Quantum Max Cut on a graph with 7 vertices and 9 edges

On 7 qubits, hᵢⱼ = (1 − SWAPᵢⱼ)/2 projects on a singlet. Bound the top eigenvalue λ of Σ hᵢⱼ over the 9 edges 1–2, 2–3, 2–7, 3–4, 3–6, 4–5, 5–6, 5–7, 6–7.

Bounds are rounded outwards (lower ones down, upper ones up). Percentages come from the printed bounds, and the share of λ that the matching achieves is rounded down.

Any state's score bounds λ from below. A maximum cut, {1,3,5,7} | {2,4,6}, misses 5–7, and scores 8/2 as a product state. Singlets on the matching 2–7, 3–6, 4–5 leave 1/4 on the other edges, and score 3 + 6/4 = 4.5.

From above, a star of d edges has Σh ≤ (d+1)/2, so the positive parts of 2⟨h⟩ − 1 form a fractional matching. Its dual, yᵢ + yⱼ ≥ 1 with y = 1 on {2} and 1/2 on {3…7} (0 elsewhere), gives λ ≤ (9 + 3.5)/2 = 6.25.

Squares of Hermitian operators are nonnegative, and expand by h² = h and {hᵢⱼ, hᵢₖ} = (hᵢⱼ + hᵢₖ − hⱼₖ)/2.
  (7 − 4(h₁₂ + h₂₇) − 2h₂₃)² = 49 − 28(h₁₂ + h₂₇) − 16h₂₃ − 4(h₁₃ + h₃₇) − 8h₁₇, weight 8
  (3 − (h₂₃ + h₃₄) − 2h₃₆)² = 9 − 3.5(h₂₃ + h₃₄) − 6h₃₆ − 0.5h₂₄ − (h₂₆ + h₄₆), weight 28
  (4 − 2h₃₄ − 3h₄₅)² = 16 − 9h₃₄ − 12h₄₅ − 3h₃₅, weight 14
  (4 − 3h₄₅ − h₅₆ − 2h₅₇)² = 16 − 10.5h₄₅ − 4.5h₅₆ − 8h₅₇ − 1.5h₄₆ − 3h₄₇ − h₆₇, weight 5
  (4 − 3h₃₆ − h₅₆ − 2h₆₇)² = 16 − 10.5h₃₆ − 4.5h₅₆ − 8h₆₇ − 1.5h₃₅ − 3h₃₇ − h₅₇, weight 5
  (3 − 2(h₅₆ + h₅₇ + h₆₇))² = 9 − 6(h₅₆ + h₅₇ + h₆₇), weight 30
The weighted sum is ≥ 0, with constant 8×49 + 28×9 + 14×16 + 5×16 + 5×16 + 30×9 = 1298. Dropping non-edges, each coefficient of −h should reach 225:
  1–2: 8×28 = 224, short by 1
  2–3: 8×16 + 28×3.5 = 226
  2–7: 8×28 = 224, short by 1
  3–4: 28×3.5 + 14×9 = 224, short by 1
  3–6: 28×6 + 5×10.5 = 220.5, short by 4.5
  4–5: 14×12 + 5×10.5 = 220.5, short by 4.5
  5–6: 2×5×4.5 + 30×6 = 225
  5–7: 5×8 + 5×1 + 30×6 = 225
  6–7: 5×1 + 5×8 + 30×6 = 225
Since h ≤ 1, λ ≤ (1298 + 12)/225 < 5.8223.

Diagonalization certifies 5.47010 ≤ λ ≤ 5.47011. Measured from the lower end, the stars are 14% off and these squares 6.4%. At level k of a hierarchy, a semidefinite program finds the best sum of squares of degree-k polynomials in Paulis or swaps:
  Pauli level 1 (21 moments): λ ≤ 7.5880, 39% off
  swap level 1 (126 moments): λ ≤ 5.5061, 0.66% off
  Pauli level 2 (126 moments): λ ≤ 5.4790, 0.16% off
  swap level 2 (231 moments, 2 s): λ ≤ 5.47011, <0.001% off

Uncertified ⟨h⟩ at swap level 1 (in brackets, the top eigenstate): 0.72 (0.70) on 1–2, 0.53 (0.52) on 2–3, 0.68 (0.70) on 2–7, 0.61 (0.60) on 3–4, 0.76 (0.73) on 3–6, 0.83 (0.85) on 4–5, 0.58 (0.61) on 5–6, 0.27 (0.21) on 5–7, 0.53 (0.54) on 6–7. The relaxation puts 7.541 on the 21 pairs within {1…7}, where a total spin ≥ 1/2 allows (7 − 1)(7 + 3)/8 = 7.5. That constraint alone gives 5.4996, closing 18% of the gap.

Total spin 7/2 scores 0. For each lower total spin S, the top eigenvalue, and its bound from swap level 1 with ⟨hS²⟩ = S(S+1)⟨h⟩ imposed:
  S = 5/2, irrep [6,1], dimension 7 − 1 = 6: 2.589; bound 2.589
  S = 3/2, irrep [5,2], dimension 21 − 7 = 14: 4.410; bound 4.467
  S = 1/2, irrep [4,3], dimension 35 − 21 = 14: 5.470; bound 5.496
Only S = 1/2 has a bound reaching λ.

By the printed squares alone, the matching achieves 4.5/5.8223 ≥ 77.2% of λ. With an integral matching the star formula would read (9 + 3)/2 = 6, and the squares prove that too.